Sturmian bounds for H₇⁶⁺ as a piece of the square lattice

Nuclei 1–7, each of charge 1, are fixed in the xy plane at (0,0), (0,1), (0,2), (1,0), (1,2), (2,1) and (2,2), in units of 1.5. An electron in ℝ³, at distances r₁, …, r₇ from them, has H = −½Δ − 1/r₁ − … − 1/r₇ in atomic units. We enclose its ground energy E.

Bounds are rounded outwards (lower ones down, upper ones up), and the ratios Mv/v up for E's lower bound and down for its upper one. Gaps and percentages of −E come from the printed bounds.

The point group C₂v makes the sites within {1,7}, {2,5} and {4,6} equivalent. The table gives the distances Rᵢⱼ, the potential of the other charges Zⱼ, and ⟨H⟩ (rounded up) in each nucleus's own 1s orbital. Distances, overlaps and matrices are shown rounded, but used unrounded.
site | to 1 | to 2 | to 3 | to 4 | to 5 | to 6 | to 7 | Σ Zⱼ/Rᵢⱼ | 1s energy
1 | 0 | 1.5 | 3 | 1.5 | 3.35 | 3.35 | 4.24 | 2.50 | −2.82
2 | 1.5 | 0 | 1.5 | 2.12 | 2.12 | 3 | 3.35 | 2.91 | −3.19
3 | 3 | 1.5 | 0 | 3.35 | 1.5 | 3.35 | 3 | 2.60 | −2.92
4 | 1.5 | 2.12 | 3.35 | 0 | 3 | 2.12 | 3.35 | 2.54 | −2.90
Site 2 gives E ≤ −3.19, and merging all 7 units of charge gives E ≥ −24.5.

In the inner product of −½Δ + k²/2, k/rᵢ = Σₙ Pᵢₙ/n, where Pᵢₙ projects on the n² Sturmians of shell n about site i (hydrogen orbitals, all with exponent k). So H ≥ −k²/2 exactly when K = Σ ZᵢPᵢₙ/n is at most k (Birman–Schwinger). Past shell N, replacing 1/n by 1/(N+1) raises K and gives a lower bound on E, while replacing it by 0 gives an upper bound. As Σₙ Pᵢₙ = 1, either leaves a finite matrix.

For N = 1, K ≤ 3.5 + ½Σ ZᵢPᵢ₁, and that sum's nonzero eigenvalues are those of Mᵢⱼ = S(Rᵢⱼ)Zⱼ, with the overlap S(R) = (1+kR)e^(−kR). For a positive v, the top one lies between the least and greatest (Mv)ᵢ/vᵢ (Collatz–Wielandt). At k = 4.1, S(1.5) = 0.015, S(2.12) = 0.0016 and the rest are under 0.0005. Here are M, with its columns summed over equivalent sites, and a v:
M | 1,7 | 2,5 | 3 | 4,6 | v | Mv/v
1 | 1.000 | 0.015 | <0.001 | 0.015 | 1 | 1.031
2 | 0.015 | 1.002 | 0.015 | 0.002 | 1 | 1.034
3 | <0.001 | 0.031 | 1 | <0.001 | 1 | 1.031
4 | 0.015 | 0.002 | <0.001 | 1.002 | 1 | 1.019
So K ≤ 3.5 + 1.034/2 ≤ 4.1, and E ≥ −8.405.
For the upper bound, K ≥ Σ ZᵢPᵢ₁. At k = 1.7, S(1.5) = 0.277, S(2.12) = 0.125, S(3) = 0.037, S(3.35) = 0.022 and S(4.24) = 0.0061. Here are M, with its columns summed over equivalent sites, and a v:
M | 1,7 | 2,5 | 3 | 4,6 | v | Mv/v
1 | 1.006 | 0.300 | 0.037 | 0.300 | 12 | 1.723
2 | 0.300 | 1.125 | 0.277 | 0.162 | 16 | 1.703
3 | 0.074 | 0.554 | 1 | 0.045 | 14 | 1.732
4 | 0.300 | 0.162 | 0.022 | 1.125 | 11 | 1.716
So K reaches 1.703 ≥ 1.7, and E ≤ −1.445.

More shells, with k tuned, give these bounds in interval arithmetic. Only functions invariant under C₂v are needed, as the ground state is positive.
N | functions | tail 7/(N+1) | lower | upper | gap/(−E) | time
1 | 4 | 7/2 | −8.07 | −1.45 | 184% | 40 ms
2 | 15 | 7/3 | −4.82 | −2.17 | 74% | 40 ms
3 | 37 | 7/4 | −3.94 | −2.82 | 31% | 30 ms
4 | 73 | 7/5 | −3.71 | −3.27 | 12% | 40 ms
6 | 202 | 1 | −3.624 | −3.555 | 1.9% | 0.1 s
8 | 430 | 7/9 | −3.612 | −3.588 | 0.67% | 0.3 s
12 | 1295 | 7/13 | −3.6061 | −3.5995 | 0.18% | 2.9 s
14 | 1988 | 7/15 | −3.6053 | −3.6009 | 0.12% | 5.9 s
From N = 8 to 14 the gap falls like N^−3.0. The upper bound passes site 2's −3.19 by N = 4. An uncertified Ritz calculation in 337 Gaussians gives −3.6036.

A cut only misprices the weight beyond it. Here, uncertified, are the N = 14 trial state's weights ⟨Pᵢₙ⟩ in percent, the Gaussians' ⟨1/rᵢ⟩ = −∂E/∂Zᵢ, and the same derivative of the N = 2 lower bound.
site | n=1 | 2 | 3 | 4 | 5 | 6 | n>6 | ⟨1/rᵢ⟩ | at N=2
1 | 5.4 | 13.3 | 21.9 | 23.0 | 17.6 | 10.7 | 8.1 | 0.502 | 1.13
2 | 22.5 | 27.8 | 24.6 | 15.0 | 6.2 | 2.0 | 1.9 | 0.804 | 1.37
3 | 12.1 | 24.6 | 30.1 | 19.7 | 8.3 | 2.9 | 2.3 | 0.670 | 1.31
4 | 5.4 | 12.9 | 23.1 | 27.3 | 19.0 | 7.2 | 5.1 | 0.512 | 1.02
So ⟨−½Δ⟩ ≈ −3.604 + 2×0.502 + 2×0.804 + 0.670 + 2×0.512 ≈ 0.70. Cutting only some sites from 8 shells to 2 drops the lower bound from −3.612 to −3.931 for {4,6} (8.9% of −E), −3.909 for {1,7} (8.2%), −3.735 for {2,5} (3.4%) and −3.692 for {3} (2.2%).

Changing the charge of {4,6}, at N = 8:
charge | E
0.25 | [−2.944, −2.924]
0.5 | [−3.152, −3.131]
0.75 | [−3.371, −3.349]
1 | [−3.612, −3.588]
1.25 | [−3.895, −3.865]
1.5 | [−4.259, −4.204]
E is concave in it, with slope −2⟨1/r₄⟩. So the chords from 1 to 0.5 and 1.25 prove 0.43 ≤ ⟨1/r₄⟩ ≤ 0.614.